Building Bazley's bound for ¹A₁, ³A₁ and ³B₂ in LiH₂³⁺ (equilateral triangle, R = 0.8 bohr)

Two electrons move in the continuum around fixed nuclei: Li, H(1) and H(2) form an equilateral triangle of side R, where R = 0.8. In atomic units Ĥ = h₁ + h₂ + 1/r₁₂, with h = −∇²/2 − 3/r_Li − 1/r_H(1) − 1/r_H(2). Energies omit the nuclear repulsion, 1/0.8 + 2·3/0.8 = 8.75. The point group is C2v, with Li at (0, 0, 0.28), H(1) at (0, 0.40, −0.42) and H(2) at (0, −0.40, −0.42). In each of the sectors ¹A₁ (totally symmetric), ³A₁ and ³B₂ (transforming like y), the levels are E₀ ≤ E₁ ≤ …, with each multiplet counted once. Which configurations carry the lower bound on E₀?

Bounds are rounded outwards (lower ones down, upper ones up). Gaps and percentages come from the printed numbers.

The states of h below −1.01 are counted by the eigenvalues above 1 of its Birman–Schwinger kernel. Expanding that in 1518 Sturmians, with a bound on the rest, shows that eigenvalue number 15 is at most 0.899, so there are only 14: 7×a₁ + 3×b₂ + 3×b₁ + a₂. Gaussian orbitals |i⟩ approximate those, and 5×a₁ + 3×b₂ + 3×b₁ + a₂ more, marked °, allow for correlation. Bounds on their residuals prove h ≥ Σ eᵢ|i⟩⟨i| − 1.01(1 − P), where P projects on all 26. These are the main ones used below, with their radius about the centre of charge, their mean inverse distance from each kind of centre (which shows where they sit) and their e:

orbital | √⟨r²⟩ | ⟨1/r_Li⟩ | ⟨1/r_H(1)⟩ | e
1a₁ | 0.583 | 2.98 | 1.37 | −7.078
2a₁ | 1.05 | 1.32 | 1.40 | −3.421
1b₂ | 1.20 | 1.04 | 1.13 | −2.921
3a₁ | 1.7 | 0.91 | 0.65 | −2.289
4a₁ | 2.5 | 0.58 | 0.60 | −1.466
2b₂ | 2.1 | 0.59 | 0.61 | −1.444
3b₂ | 2.8 | 0.49 | 0.50 | −1.317
7a₁ | 3.5 | 0.45 | 0.36 | −1.123
8a₁° | 2.3 | 0.79 | 0.98 | −0.596
4b₂° | 2.7 | 0.67 | 0.66 | −0.554
11a₁° | 1.9 | 1.92 | 0.98 | 0.063
6b₂° | 1.0 | 1.98 | 1.31 | 2.749
12a₁° | 0.89 | 3.70 | 1.43 | 3.388

Without repulsion a configuration has its bare energy, the sum of its e. A state with an electron outside P is only known to lie above −7.078 − 1.01 = −8.088, a ceiling on every bound from these orbitals. Bazley's projection restores part of the repulsion: by Cauchy–Schwarz, 1/r₁₂ is at least the operator that is (Q r₁₂ Q)⁻¹ on a set Q of configurations and 0 elsewhere, so that replacement lowers every level. A bound is set either by an eigenvalue of the matrix inside Q or by something left outside. Q starts from the lowest configuration. Each later step adds the lowest one outside if that holds the bound down, and otherwise the one that gains most at that step. The first few give a certificate: with their bare energies D on a diagonal and a rounded matrix M ≥ Q r₁₂ Q, completing squares in D + M⁻¹ − x leaves as many negative ones as there are eigenvalues below x. That is done with the exact M⁻¹ and shown rounded, without terms under 0.0005, and rounding M and x can leave it a little below the table's row for the same configurations. The conclusions use each table's last row, and not these short certificates.

¹A₁ has 12·13/2 (a₁⊗a₁) + 6·7/2 (b₂⊗b₂) + 6·7/2 (b₁⊗b₁) + 2·3/2 (a₂⊗a₂) = 123 configurations. From above, 256 correlated Gaussians give −12.3940, which leaves 1.7620 to recover from bare (1a₁)².

added to Q | its bare energy | bound set by | E₀ ≥ | recovered
(1a₁)² | −7.078 − 7.078 = −14.156 | Q's matrix | −12.750 | 79.8%
1a₁ 3a₁ | −7.078 − 2.289 = −9.367 | Q's matrix | −12.714 | 81.8%
1a₁ 11a₁° | −7.078 + 0.063 = −7.015 | Q's matrix | −12.682 | 83.7%
1a₁ 7a₁ | −7.078 − 1.123 = −8.201 | Q's matrix | −12.651 | 85.4%
1a₁ 2a₁ | −7.078 − 3.421 = −10.499 | Q's matrix | −12.635 | 86.3%
1a₁ 12a₁° | −7.078 + 3.388 = −3.690 | Q's matrix | −12.626 | 86.8%
(2a₁)² | −3.421 − 3.421 = −6.842 | Q's matrix | −12.618 | 87.3%
all 123 |  | Q's matrix | −12.497 | 94.2%

For the first three, with x = −12.684:

rows of M | rows of M⁻¹, to four decimals | diagonal of D + M⁻¹ − x
0.712  −0.185  −0.125 | 1.4874  0.2023  0.1727 | 0.0154
−0.185  1.631  −0.317 | 0.2023  0.6679  0.1637 | 3.9849
−0.125  −0.317  1.448 | 0.1727  0.1637  0.7413 | 6.4103

The quadratic form is about 6.410(v₃ + 0.027v₁ + 0.026v₂)² + 3.981(v₂ + 0.050v₁)² + 0.0009v₁². Outside Q nothing is below 1a₁ 2a₁ at −10.499, so E₀ ≥ −12.684, against the table's −12.682.

³A₁ has 12·11/2 (a₁⊗a₁) + 6·5/2 (b₂⊗b₂) + 6·5/2 (b₁⊗b₁) + 2·1/2 (a₂⊗a₂) = 97 configurations. From above, 256 correlated Gaussians give −9.5905, which leaves 0.9085 to recover from bare 1a₁ 2a₁.

added to Q | its bare energy | bound set by | E₀ ≥ | recovered
1a₁ 2a₁ | −7.078 − 3.421 = −10.499 | Q's matrix | −9.692 | 88.8%
1a₁ 4a₁ | −7.078 − 1.466 = −8.544 | Q's matrix | −9.679 | 90.3%
1a₁ 8a₁° | −7.078 − 0.596 = −7.674 | Q's matrix | −9.666 | 91.7%
2a₁ 3a₁ | −3.421 − 2.289 = −5.710 | Q's matrix | −9.657 | 92.7%
1a₁ 12a₁° | −7.078 + 3.388 = −3.690 | Q's matrix | −9.648 | 93.7%
2a₁ 11a₁° | −3.421 + 0.063 = −3.358 | Q's matrix | −9.641 | 94.4%
2a₁ 7a₁ | −3.421 − 1.123 = −4.544 | Q's matrix | −9.637 | 94.9%
all 97 |  | Q's matrix | −9.603 | 98.6%

For the first three, with x = −9.667:

rows of M | rows of M⁻¹, to four decimals | diagonal of D + M⁻¹ − x
1.240  −0.259  −0.165 | 0.8448  0.1179  0.1034 | 0.0128
−0.259  2.466  −0.695 | 0.1179  0.4628  0.1593 | 1.5858
−0.165  −0.695  2.141 | 0.1034  0.1593  0.5268 | 2.5198

The quadratic form is about 2.520(v₃ + 0.041v₁ + 0.063v₂)² + 1.576(v₂ + 0.071v₁)² + 0.0007v₁². Outside Q nothing is below 1a₁ 3a₁ at −9.367, so E₀ ≥ −9.667, against the table's −9.666.

³B₂ has 12·6 (a₁⊗b₂) + 6·2 (b₁⊗a₂) = 84 configurations. From above, 256 correlated Gaussians give −9.1374, which leaves 0.8616 to recover from bare 1a₁ 1b₂.

added to Q | its bare energy | bound set by | E₀ ≥ | recovered
1a₁ 1b₂ | −7.078 − 2.921 = −9.999 | Q's matrix | −9.234 | 88.8%
1a₁ 3b₂ | −7.078 − 1.317 = −8.395 | Q's matrix | −9.218 | 90.6%
1a₁ 4b₂° | −7.078 − 0.554 = −7.632 | Q's matrix | −9.205 | 92.2%
1b₂ 3a₁ | −2.921 − 2.289 = −5.210 | Q's matrix | −9.196 | 93.2%
1a₁ 6b₂° | −7.078 + 2.749 = −4.329 | Q's matrix | −9.188 | 94.1%
1b₂ 11a₁° | −2.921 + 0.063 = −2.858 | Q's matrix | −9.184 | 94.6%
1b₂ 7a₁ | −2.921 − 1.123 = −4.044 | Q's matrix | −9.181 | 94.9%
all 84 |  | Q's matrix | −9.148 | 98.8%

For the first three, with x = −9.205:

rows of M | rows of M⁻¹, to four decimals | diagonal of D + M⁻¹ − x
1.306  −0.320  −0.185 | 0.8113  0.1256  0.1046 | 0.0173
−0.320  2.739  −0.807 | 0.1256  0.4246  0.1522 | 1.2346
−0.185  −0.807  2.404 | 0.1046  0.1522  0.4751 | 2.0481

The quadratic form is about 2.048(v₃ + 0.051v₁ + 0.074v₂)² + 1.223(v₂ + 0.096v₁)² + 0.0006v₁². Outside Q nothing is below 1a₁ 2b₂ at −8.522, so E₀ ≥ −9.205.

Taking out of the full Q every configuration with an orbital of one symmetry lowers the bounds by:

orbitals | ¹A₁ | ³A₁ | ³B₂
a₁ | 1.659 (to bare (1a₁)²) | 0.896 (to bare 1a₁ 2a₁) | 0.851 (to bare 1a₁ 1b₂)
b₂ | 0.031 | 0.007 | 0.851 (to bare 1a₁ 1b₂)
b₁ | 0.029 | 0.005 | 0.005
a₂ | 0.001 | under 0.001 | 0.005

The full bounds took 14 s. In the vector that attains each (uncertified), the slack comes from the projected repulsion and from replacing h by e. Those two parts reach from the unrounded bound up to that vector's own true energy, and so need not add up to the gap to the Gaussians' upper bound. That gap is also given relative to the ionization energy (the ion's ground energy, from a separate trial function, less this level's upper bound: −7.077 + 12.394 = 5.317 for ¹A₁, −7.077 + 9.590 = 2.513 for ³A₁, −7.077 + 9.137 = 2.060 for ³B₂).

sector | leading weights | true − projected repulsion | ⟨h₁ + h₂⟩ − bare | gap
¹A₁ | (1a₁)² 0.985, 1a₁ 2a₁ 0.0051, 1a₁ 3a₁ 0.0050 | 1.6841 − 1.5772 = 0.1069 | 0.0075 | 0.1030 (1.9%)
³A₁ | 1a₁ 2a₁ 0.986, 1a₁ 4a₁ 0.0069, 1a₁ 8a₁° 0.0019 | 0.8736 − 0.8630 = 0.0106 | 0.0047 | 0.0125 (0.50%)
³B₂ | 1a₁ 1b₂ 0.981, 1a₁ 3b₂ 0.013, 1a₁ 4b₂° 0.0029 | 0.8215 − 0.8123 = 0.0092 | 0.0037 | 0.0106 (0.51%)